At which order in the interaction does each density-matrix bound fail? H₂PS⁻, (6e, 6o)

The model geometry is Cs, with these bond lengths in Å: P–S 2.05; each P–H 1.47. Angles: H1–P–H2 88°, H1–P–S 107°. H is the Coulomb Hamiltonian of 6 electrons in the 6 active orbitals of a ¹A′ CASSCF/cc-pVDZ solution, with 14 inner orbitals (11 a′, 3 a″) kept full. The orbitals listed are the canonical Hartree–Fock orbitals of this H. This finite model is defined by its integrals in double precision, and its lower bounds say nothing about the continuum.

Orbitals (Cs labels; main atomic weights):
1 (a′): σ(P–H); P 3p 41%, H 1s 39%
2 (a″): σ(P–H); H 1s 58%, P 3p 40%
3 (a′): σ(P–S); S 3p 50%, P 3p 35%
4 (a′): σ*(P–S); S 3p 36%, P 3p 24%, P 3s 17%
5 (a″): σ*(P–H); P 3p 49%, H 1s 41%
6 (a′): σ*(P–S, P–H); P 3p 41%, H 1s 36%, non-valence 11%

The determinant Φ with occupations |222000⟩ lies at −739.4505 hartree. E is H's lowest singlet eigenvalue, in millihartree (mEh) from there, and −E will be called the correlation energy. Now let F be Φ's Fock operator and H(λ) = F + λ(H − F), with integrals again in double precision. E(λ) is its lowest singlet eigenvalue minus ⟨Φ|H(λ)|Φ⟩. How do the lower bounds on E(λ)/λ² depend on λ?

Energy bounds are rounded outwards (lower ones down, upper ones up). The gaps and percentages that follow come from the printed numbers, and are rounded up where marked ≤.

⟨H⟩ is linear in the one- and two-electron density matrices (the moments), so its minimum under conditions that every state obeys is a lower bound, here certified in interval arithmetic. The minimizing moments are called the optimum. With annihilators a, occupations n = a†a and their total N, ⟨B†B⟩ ≥ 0 for any linear combination B of monomials aa (D), a†a† (Q) or a†a (G). For aaa (T1) or a†aa (T2), the three-electron terms cancel in ⟨B†B + BB†⟩ ≥ 0. The moments are spin-invariant, and obey the sum rules ⟨X(N − 6)⟩ = ⟨XS_z⟩ = 0 for X = 1 or a†a.

The orbital energies are −412, −287, −255, 573, 671, 756 mEh. As λ → 0, E/λ² tends to the MP2 energy. In it, moving electrons i,j → a,b gives −c(x² + y² − xy)/Δ, with the repulsion integrals x = (i,a|j,b) and y = (i,b|j,a), the rise Δ in orbital energies, and c = 1, 2 or 4 orderings of the indices. The largest terms are:
1,2 → 5,6: (1,5|2,6) = −44 and (1,6|2,5) = −51, so −4×(44² + 51² − 44×51)/2126 = −4.3
2,2 → 5,5: (2,5|2,5) = 88, so −88²/1916 = −4.0
3,3 → 4,4: (3,4|3,4) = 79, so −79²/1656 = −3.8
1,2 → 4,5: (1,4|2,5) = 39 and (1,5|2,4) = 27, so −4×(39² + 27² − 39×27)/1943 = −2.5
2,3 → 5,6: (2,5|3,6) = −37 and (2,6|3,5) = −26, so −4×(37² + 26² − 37×26)/1969 = −2.2
2,2 → 6,6: (2,6|2,6) = 55, so −55²/2086 = −1.5
1,1 → 6,6: (1,6|1,6) = 56, so −56²/2336 = −1.3
From unrounded integrals, all terms add up to −28.67 (uncertified).

Bounds on E/λ², from above by the numerically exact full-CI state Ψ, with each gap as a share of that correlation energy. Pauli caps each spin orbital at one electron, and – was not solved.
λ | weight of Φ | upper | D+Pauli | DQ | DG | DQG | DQG+T1 | DQG+T1+T2
1/32 | 0.99999 | −28.9790 | −22694 (78212%) | −86.0 (197%) | −30.695 (5.9%) | −30.169 (4.1%) | −29.1107 (0.45%) | –
1/16 | 0.99994 | −29.2913 | −11410 (38854%) | −86.5 (195%) | −31.034 (5.9%) | −30.499 (4.1%) | −29.4216 (0.44%) | –
1/8 | 0.9998 | −29.9372 | −5767 (19164%) | −87.4 (192%) | −31.736 (6.0%) | −31.183 (4.2%) | −30.0650 (0.43%) | −29.9374 (≤ 0.00067%)
1/4 | 0.9989 | −31.3213 | −2947 (9309%) | −89.2 (185%) | −33.244 (6.1%) | −32.650 (4.2%) | −31.4452 (0.40%) | −31.3217 (0.0013%)
1/2 | 0.9947 | −34.5269 | −1539 (4357%) | −93.4 (171%) | −36.76 (6.5%) | −36.055 (4.4%) | −34.6573 (0.38%) | −34.5284 (0.0043%)
1 | 0.966 | −43.4945 | −841 (1834%) | −104.8 (141%) | −46.69 (7.3%) | −45.61 (4.9%) | −43.759 (0.61%) | −43.5075 (0.030%)
2 | 0.529 | −89.339 | −530 (493%) | −339 (279%) | −96.13 (7.6%) | −94.43 (5.7%) | −90.592 (1.4%) | −89.629 (0.32%)
−1/2 | 0.9973 | −24.5533 | −1838 (7386%) | −79.4 (223%) | −25.925 (5.6%) | −25.511 (3.9%) | −24.7077 (0.63%) | −24.5538 (0.0020%)
−1 | 0.992 | −21.4924 | −1012 (4609%) | −75.2 (250%) | −22.682 (5.5%) | −22.317 (3.8%) | −21.6636 (0.80%) | −21.4939 (0.0070%)
seconds at λ = 1 | – | – | 0.02 | 0.02 | 0.04 | 0.04 | 0.08 | 0.4

If a gap in E goes as λᵖ, then doubling λ multiplies the gap in E/λ² by 2ᵖ⁻².
conditions | λ | p
D+Pauli | 1/32 to 1/16 | 2 + log₂(11380.7087/22665.021) = 1.0
DQ | 1/32 to 1/16 | 2 + log₂(57.2087/57.021) = 2.0
DG | 1/32 to 1/16 | 2 + log₂(1.7427/1.716) = 2.0
DQG | 1/32 to 1/16 | 2 + log₂(1.2077/1.190) = 2.0
DQG+T1 | 1/32 to 1/16 | 2 + log₂(0.1303/0.1317) = 2.0
To judge by these couplings: D+Pauli fails already at first order; DQ, DG, DQG and DQG+T1 get the second-order (MP2) term wrong; DQG+T1+T2 is too tight to measure.

An eigenvalue is the least value of a condition's mean square over B with coefficients of norm 1. These are uncertified, like the moments below (– if above −10⁻⁵).
λ | 1/8 | 1/4 | 1/2 | 1 | 2 | −1/2 | −1
G at the DQ optimum | −0.0049 | −0.020 | −0.086 | −0.38 | −2.0 | −0.060 | −0.17
T1 at the DQG optimum | −0.00002 | −0.00008 | −0.00042 | −0.0030 | −0.054 | −0.00018 | −0.00056
T2 at the DQG optimum | −0.00003 | −0.00011 | −0.00057 | −0.0039 | −0.073 | −0.00028 | −0.00088

At λ = 1/4, the DQ optimum violates G, for example on orbitals 5 [σ*(P–H)] and 6 [σ*(P–S, P–H)]. Take B₁ = a†₆↑a₅↓ and B₂ = a†₅↑a₆↓.
rounded mean of | Ψ | DQ
B₁†B₁ = n₅↓(1−n₆↑) = n₅↓ − n₅↓n₆↑ | 0.0003 | −0.0002
B₂†B₂ = (1−n₅↑)n₆↓ = n₆↓ − n₅↑n₆↓ | 0.0002 | −0.0002
B₁†B₂ = a†₅↓a₆↑a†₅↑a₆↓ = −a†₅↑a†₅↓a₆↓a₆↑ | −0.0002 | −0.0009
The last column's −0.0002 for B₁ is already impossible, and the cross term makes it worse. For B = B₁ + B₂, ⟨B†B⟩ = −0.0002 − 0.0002 − 2×0.0009 = −0.0022, against 0.0001 in Ψ.

At λ = 1/4, the DQG optimum violates T1, for example on orbitals 1, 2 [σ(P–H)], 3 [σ(P–S)], 4 [σ*(P–S)], 5 [σ*(P–H)] and 6 [σ*(P–S, P–H)]. Take B₁ = a₅↑a₃↑a₁↑, B₂ = a₄↑a₂↑a₁↑ and B₃ = a₆↑a₂↑a₁↑ (braces are anticommutators).
rounded mean of | Ψ | DQG
{B₁†, B₁} = n₁↑n₃↑n₅↑ + (1−n₁↑)(1−n₃↑)(1−n₅↑) = 1 − n₁↑ − n₃↑ − n₅↑ + n₁↑n₃↑ + n₁↑n₅↑ + n₃↑n₅↑ | 0.000261 | 0.000261
{B₂†, B₂} = n₁↑n₂↑n₄↑ + (1−n₁↑)(1−n₂↑)(1−n₄↑) | 0.000219 | 0.000200
{B₃†, B₃} = n₁↑n₂↑n₆↑ + (1−n₁↑)(1−n₂↑)(1−n₆↑) | 0.000097 | 0.000085
{B₁†, B₂} = [n₁↑ + (1−n₁↑)]a†₃↑a†₅↑a₄↑a₂↑ = a†₃↑a†₅↑a₄↑a₂↑ | 0.000052 | 0.000076
{B₁†, B₃} = [n₁↑ + (1−n₁↑)]a†₃↑a†₅↑a₆↑a₂↑ = a†₃↑a†₅↑a₆↑a₂↑ | 0.000135 | 0.000153
{B₂†, B₃} = [n₁↑n₂↑ − (1−n₁↑)(1−n₂↑)]a†₄↑a₆↑ = −(1 − n₁↑ − n₂↑)a†₄↑a₆↑ | 0.000098 | 0.000128
For B = B₁ + B₂ − 2B₃, the last column gives ⟨B†B + BB†⟩ = 0.000261 + 0.000200 + 4×0.000085 + 2×0.000076 − 4×0.000153 − 4×0.000128 = −0.000171, against 0.000040 in Ψ.

At λ = 1/4, the DQG optimum violates T2, for example on orbitals 1 [σ(P–H)], 4 [σ*(P–S)], 5 [σ*(P–H)] and 6 [σ*(P–S, P–H)]. Take B₁ = a†₆↓a₅↑a₁↑, B₂ = a†₅↓a₄↑a₁↑ and B₃ = a†₅↓a₆↑a₁↑.
rounded mean of | Ψ | DQG
{B₁†, B₁} = n₁↑n₅↑(1−n₆↓) + (1−n₁↑)(1−n₅↑)n₆↓ = n₆↓ + n₁↑n₅↑ − n₁↑n₆↓ − n₅↑n₆↓ | 0.000283 | 0.000342
{B₂†, B₂} = n₁↑n₄↑(1−n₅↓) + (1−n₁↑)(1−n₄↑)n₅↓ | 0.000322 | 0.000248
{B₃†, B₃} = n₁↑(1−n₅↓)n₆↑ + (1−n₁↑)n₅↓(1−n₆↑) | 0.000203 | 0.000170
{B₁†, B₂} = −[n₁↑ + (1−n₁↑)]a†₅↑a†₅↓a₆↓a₄↑ = −a†₅↑a†₅↓a₆↓a₄↑ | 0.000067 | 0.000045
{B₁†, B₃} = −[n₁↑ + (1−n₁↑)]a†₅↑a†₅↓a₆↓a₆↑ = −a†₅↑a†₅↓a₆↓a₆↑ | −0.000153 | −0.000186
{B₂†, B₃} = [n₁↑(1−n₅↓) − (1−n₁↑)n₅↓]a†₄↑a₆↑ = (n₁↑ − n₅↓)a†₄↑a₆↑ | 0.000094 | 0.000130
For B = B₁ − B₂ + 2B₃, the last column gives ⟨B†B + BB†⟩ = 0.000342 + 0.000248 + 4×0.000170 − 2×0.000045 − 4×0.000186 − 4×0.000130 = −0.000084, against 0.000295 in Ψ.

At λ = 2, the DQ optimum violates G, for example on orbitals 1, 2 [σ(P–H)], 4 [σ*(P–S)] and 5 [σ*(P–H)]. Take B₁ = a†₄↓a₅↓ and B₂ = a†₁↑a₂↑.
rounded mean of | Ψ | DQ
B₁†B₁ = (1−n₄↓)n₅↓ = n₅↓ − n₄↓n₅↓ | 0.164 | 0.082
B₂†B₂ = (1−n₁↑)n₂↑ = n₂↑ − n₁↑n₂↑ | 0.149 | 0.044
B₁†B₂ = a†₅↓a₄↓a†₁↑a₂↑ = a†₁↑a†₅↓a₄↓a₂↑ | −0.082 | −0.427
In the last column the cross term's size exceeds the Cauchy–Schwarz limit √(0.082×0.044) = 0.060. For B = B₁ + B₂, ⟨B†B⟩ = 0.082 + 0.044 − 2×0.427 = −0.728, against 0.149 in Ψ.

At λ = −1, the DG optimum violates Q, for example on orbitals 2 [σ(P–H)], 3 [σ(P–S)] and 5 [σ*(P–H)]. Take B₁ = a†₅↑a†₅↓, B₂ = a†₃↑a†₃↓ and B₃ = a†₂↑a†₂↓.
rounded mean of | Ψ | DG
B₁†B₁ = (1−n₅↑)(1−n₅↓) = 1 − n₅↑ − n₅↓ + n₅↑n₅↓ | 0.9960 | 0.9963
B₂†B₂ = (1−n₃↑)(1−n₃↓) = 1 − n₃↑ − n₃↓ + n₃↑n₃↓ | 0.0018 | 0.0017
B₃†B₃ = (1−n₂↑)(1−n₂↓) = 1 − n₂↑ − n₂↓ + n₂↑n₂↓ | 0.0019 | 0.0016
B₁†B₂ = a₅↓a₅↑a†₃↑a†₃↓ = a†₃↑a†₃↓a₅↓a₅↑ | 0.0089 | 0.0199
B₁†B₃ = a₅↓a₅↑a†₂↑a†₂↓ = a†₂↑a†₂↓a₅↓a₅↑ | 0.0344 | 0.0407
B₂†B₃ = a₃↓a₃↑a†₂↑a†₂↓ = a†₂↑a†₂↓a₃↓a₃↑ | 0.0007 | −0.0005
For B = B₁ − 8B₂ − 14B₃, the last column gives ⟨B†B⟩ = 0.9963 + 64×0.0017 + 196×0.0016 − 16×0.0199 − 28×0.0407 − 224×0.0005 = −0.1513, against 0.5348 in Ψ.

The DQ gap is 19 times the DG gap with repulsion (λ = 1), and 45 times it with attraction (λ = −1).